Quantum bond vibrations in a C₁₆H₁₂⁺ skeleton with one four-membered ring, one five-membered ring and one seven-membered ring

In a Su–Schrieffer–Heeger model without Coulomb terms, 15 π electrons in all, each of spin ½, move on 16 carbon atoms, bonded along 1–2–3–4–5–6–7–8–9–10–11–12–13–5, 6–9, 10–16–15–14–11. The one-electron matrix h has −t on each of the 18 bonds, and each t is the coordinate of its own untruncated oscillator, with the potential (t − 1)²/κ and the quantum ω. In units of an unstrained bond's hopping, κ = 0.6 and ω = 0.05. Enclose the ground energy E, counted from the free oscillators' zero-point energy.

Bounds are rounded outwards (lower ones down, upper ones up), and both terms of a bond's energy are rounded so as to lower it. The tables' gaps come from the printed numbers.

At t = 1, det(x + h) = x¹⁶ − 18x¹⁴ + 126x¹² − 2x¹¹ − 438x¹⁰ + 20x⁹ + 798x⁸ − 70x⁷ − 735x⁶ + 98x⁵ + 300x⁴ − 46x³ − 40x² + 4x + 1. The occupied Hückel levels are −2.498, −2.033, −1.800, −1.484, −1.047, −0.795, −0.528, −0.235, the last singly, which before rounding give −20.604. A Lewis structure that doubles 1–2, 3–4, 5–13, 6–9, 7–8, 10–16, 11–12, at t = 1.6, gives E ≤ −7·2.6 = −18.2.

At any geometry the electrons' energy is at least −tr|X| − μ, with X = h − μ, and tr|X| ≤ tr(A + XA⁻¹X)/2 for every matrix A > 0. That is quadratic in the t's, so H lies above a set of softened harmonic oscillators. For μ = 0 and a diagonal A, each atom adds −A/2. A bond gains −ct², with c the mean of 1/A on its two atoms, and its ground energy is −c/(1 − κc) + (ω/2)(√(1 − κc) − 1).
A = 2.1, as in McClelland's bound, gives E ≥ −16·1.05 − 18(0.6667 + 0.0039) = −28.8708. Better, take A = 1.5 on the one atom with one bond, 2 on the ten atoms with two bonds and 2.4 on the five atoms with three bonds:
one bond of type 1–2: c = 7/12, 1 − κc = 13/20, energy −0.8975 − 0.0049
six bonds of type 2–2: c = 1/2, 1 − κc = 7/10, energy −0.7143 − 0.0041
seven bonds of type 2–3: c = 11/24, 1 − κc = 29/40, energy −0.6322 − 0.0038
four bonds of type 3–3: c = 5/12, 1 − κc = 3/4, energy −0.5556 − 0.0034
So E ≥ −(1·1.5 + 10·2 + 5·2.4)/2 − 1·0.9024 − 6·0.7184 − 7·0.636 − 4·0.559 = −28.6508.

From above, relaxing the bonds to t = 1 + κp, with p the bond order, moves the levels to −3.28, −2.70, −2.43, −2.06, −1.45, −1.12, −0.82, −0.40, at an elastic cost of 3.795. From the unrounded levels, that determinant gives E ≤ −24.352, and mixing in states with one phonon and one electron–hole pair gives E ≤ −24.385 (30 ms). The tables give upper minus lower bound relative to the upper bound's gain over Hückel, here 3.781. The choice A = |X|, with μ at the Fermi level, makes the inequality exact at one geometry, but here μ lies on the half-filled level, so |X| is singular. The first two rows are worked above, and the last bound is a separate certificate with a full matrix A.
A | E ≥ | gap
a number | −28.8708 | 119%
by number of bonds | −28.6508 | 113%
optimized (0.3 s) | −24.653 | 7.1%

The optimized A leaves frequencies of 0.07 to 0.87 times ω. Against the determinant it loses 0.301, 46% of that in the potential's minimum and 54% in zero-point energy, while the phonon admixture gains 0.033. Uncertified:
bonds | relaxed t | mean t in the lower bound
1–2 | 1.54 | 1.54
2–3 | 1.25 | 1.26
3–4 | 1.49 | 1.48
4–5 | 1.26 | 1.27
5–6 | 1.35 | 1.33
5–13 | 1.33 | 1.33
6–7 | 1.23 | 1.24
6–9 | 1.25 | 1.24
7–8 | 1.45 | 1.43
8–9 | 1.19 | 1.21
9–10 | 1.40 | 1.39
10–11 | 1.23 | 1.23
10–16 | 1.31 | 1.32
11–12 | 1.34 | 1.34
11–14 | 1.36 | 1.36
12–13, 15–16 | 1.41 | 1.41
14–15 | 1.37 | 1.37

one change | range of relaxed t | E ≥, optimized A | E ≤ | gap
ω = 0.03 | as above | −24.588 | −24.372 | 5.7%
ω = 0.3 | as above | −25.357 | −24.516 | 21%
ω = 0.5 | as above | −25.840 | −24.599 | 31%
ω = 1 | as above | −26.914 | −24.757 | 52%
κ = 0.1 | 1.04 to 1.09 | −21.301 | −21.229 | 12%
κ = 0.2 | 1.07 to 1.17 | −21.970 | −21.857 | 9.0%
κ = 0.3 | 1.11 to 1.26 | −22.637 | −22.486 | 8.0%
κ = 1.2 | 1.29 to 2.12 | −28.803 | −28.246 | 7.3%
κ = 1.5 | 1.31 to 2.42 | −30.944 | −30.210 | 7.6%